First hole band in a continuum model of alternately twisted trilayer MoS₂ at 2.5°, with a 2 meV bias

Take a moiré period of 7.2 nm and a mass of 0.55 mₑ, rounded so that a wave p = (h, j), in reciprocal vectors 60° apart, costs 70|p|² = 70(h² + hj + j²) meV. Summing over g = (1, 0), (−1, 1), (0, −1), and with illustrative couplings, one valley's holes see −10 Σ cos(g·r + 90°) + 1 in layer 1, −20 Σ cos(g·r − 90°) in layer 2 and −10 Σ cos(g·r + 90°) − 1 in layer 3. Tunnelling out of layer 2 multiplies by −24 Σ exp(iq·r), over q = (−1/3, −1/3), (2/3, −1/3), (−1/3, 2/3). Bloch vector k has p = k + G + K in layers 1 and 3 and k + G − K in layer 2, with K = (1/3, 1/3). G is any reciprocal vector. With bands E₁(k) ≤ E₂(k) ≤ …, bound the first one's width W and the gap Δ = min E₂ − max E₁, and test whether the band is topological.

Bounds not marked as approximate are rounded outwards (lower ones down, upper ones up), scaled squared distances up and margins down. Percentages and bounds on W and Δ come from the printed numbers.

The potential is at least −52 and the tunnelling at most 101.9 in norm, so H ≥ 70|p|² − 153.9. Using that on the waves beyond a cutoff, in the Schur complement, gives a lower matrix to set against Ritz's. At Γ and ±K, combine each wave with its turns by 120°, which takes (1, 0) to (−1, 1), and by 240°, weighted by 1, ωᵐ and ω²ᵐ, with ω = exp(2πi/3). H conserves this rotation index m, and the waves with |p|² ≤ 1/3 give these small matrices:

k | m | layer: diagonal entry | size of coupling | lowest level ≤ | with more waves
Γ | 0 | 1: 70/3 + 1 − 10 cos 90° = 73/3; 2: 70/3 − 20 cos 90° = 70/3; 3: 70/3 − 1 − 10 cos 90° = 67/3 | 48, 48 | −44.55 | [−53.43, −53.42]
Γ | 1 | 1: 70/3 + 1 − 10 cos 210° ≈ 32.99; 2: 70/3 − 20 cos 210° ≈ 40.65; 3: 70/3 − 1 − 10 cos 210° ≈ 30.99 | 24, 24 | 2.09 | [−19.45, −19.44]
Γ | 2 | 1: 70/3 + 1 − 10 cos 330° ≈ 15.67; 2: 70/3 − 20 cos 330° ≈ 6.01; 3: 70/3 − 1 − 10 cos 330° ≈ 13.67 | 24, 24 | −23.88 | [−29.23, −29.22]
K | 0 | 1: 70/3 + 1 − 10 cos 90° = 73/3; 2: 0; 3: 70/3 − 1 − 10 cos 90° = 67/3 | 24√3, 24√3 | −48.27 | [−58.95, −58.94]
K | 1 | 1: 70/3 + 1 − 10 cos 330° ≈ 15.673; 3: 70/3 − 1 − 10 cos 330° ≈ 13.673 | 0 | 13.68 | [−14.06, −14.05]
K | 2 | 1: 70/3 + 1 − 10 cos 210° ≈ 32.994; 3: 70/3 − 1 − 10 cos 210° ≈ 30.994 | 0 | 31.00 | [−11.04, −11.03]
−K | 0 | 1: 1; 2: 70/3 − 20 cos 90° = 70/3; 3: −1 | 24√3, 24√3 | −48.27 | [−58.35, −58.34]
−K | 1 | 2: 70/3 − 20 cos 330° ≈ 6.013 | – | 6.02 | [−21.14, −21.13]
−K | 2 | 2: 70/3 − 20 cos 210° ≈ 40.654 | – | 40.66 | [−8.43, −8.42]

In the whole zone |k| ≤ 1/√3, and one lower matrix serves for all levels below −13 if the omitted waves lie higher:

waves | omitted waves at least | upper − lower for E₁ and E₂ at the corners
36 | 70(√(13/3) − 1/√3)² − 153.9 ≈ 5 | up to about 41
63 | 70(√(19/3) − 1/√3)² − 153.9 ≈ 109 | up to about 0.085
108 | 70(√(31/3) − 1/√3)² − 153.9 ≈ 333 | up to about 7.3×10⁻⁵

The rotations and a mirror with complex conjugation leave 1/6 of the zone, a triangle with corners Γ = (0, 0), K′ = (2/3, −1/3) and K = (1/3, 1/3) (K′ is equivalent to −K). Cut it into cells, and let μ ≤ E₁ be the lower matrix's least eigenvalue. For any point c, μ − 70|k − c|² is concave in k, so its least value at the corners bounds the whole cell. With rounded entries, four triangles give E₁ ≥ −62.24:

corners | μ there | c | 70 × squared distance to c | least difference
Γ, (1/3, −1/6), (1/6, 1/6) | −53.43, −56.55, −56.81 | (0.25, 0.01) | 4.56, 1.65, 1.30 | −58.20
(1/6, 1/6), (1/3, −1/6), K | −56.81, −56.55, −58.95 | (0.33, 0.12) | 1.49, 5.69, 3.24 | −62.24
(1/3, −1/6), (1/2, 0), K | −56.55, −58.16, −58.95 | (0.33, 0.12) | 5.69, 1.61, 3.24 | −62.24
(1/3, −1/6), K′, (1/2, 0) | −56.55, −58.35, −58.16 | (0.55, −0.17) | 3.24, 1.49, 1.61 | −59.84

From above, freeze each cell's lowest state at its centre. Its energy is convex in k, so the corners prove E₁ ≤ −50.52:

corners | frozen state's energy there
Γ, (1/3, −1/6), (1/6, 1/6) | −50.52, −54.03, −54.24
(1/6, 1/6), (1/3, −1/6), K | −56.20, −50.95, −55.63
(1/3, −1/6), (1/2, 0), K | −51.91, −57.71, −54.70
(1/3, −1/6), K′, (1/2, 0) | −55.21, −56.71, −56.12

E₂ is bounded from below like E₁, after adding to the lower matrix a large multiple of the projector on the centre's lowest state, which has rank one. Conversely, E₁ ≤ −58.94101 at K, E₁ ≥ −53.42493 at Γ and E₂ ≤ −29.22085 at Γ, so Δ ≤ 24.20408 and W ≥ 5.51608. The slack is the distance to that, as a share of it. Now bisect the worst cell repeatedly, each half keeping its parent's bound if that is better. Here the corner values and distances aren't rounded.

triangles, at most | min E₁ ≥ | max E₁ ≤ | min E₂ ≥ | W ≤ | slack | time
4 | −62.20 | −50.52 | −30.31 | 11.68 | 112% | 0.3 s
16 | −59.10 | −53.39 | −29.23 | 5.71 | 3.5% | 1.2 s
64 | −58.94104 | −53.42492 | −29.22137 | 5.51612 | 0.00073% | 3.4 s

So 5.51608 ≤ W ≤ 5.51612 and 24.20355 ≤ Δ ≤ 24.20408 meV. The band is isolated, with Δ/W ≥ 4.3, and has m = 0, 0 and 0 at Γ, K and −K. Up to sign, their sum is the Chern number modulo 3, so that is a multiple of 3, perhaps zero.

As the phase varies from its 90°, these are the lowest state's m and the least margin by which it lies below the next:

phase | Γ | K | −K
10° | 0, by 52 | 0, by 62 | 0, by 62
40° | 0, by 45 | 0, by 58 | 0, by 56
70° | 0, by 33 | 0, by 50 | 0, by 45
100° | 0, by 19 | 0, by 42 | 0, by 33
130° | 0, by 10 | 0, by 36 | 0, by 26
160° | 0, by 7.1 | 0, by 34 | 0, by 27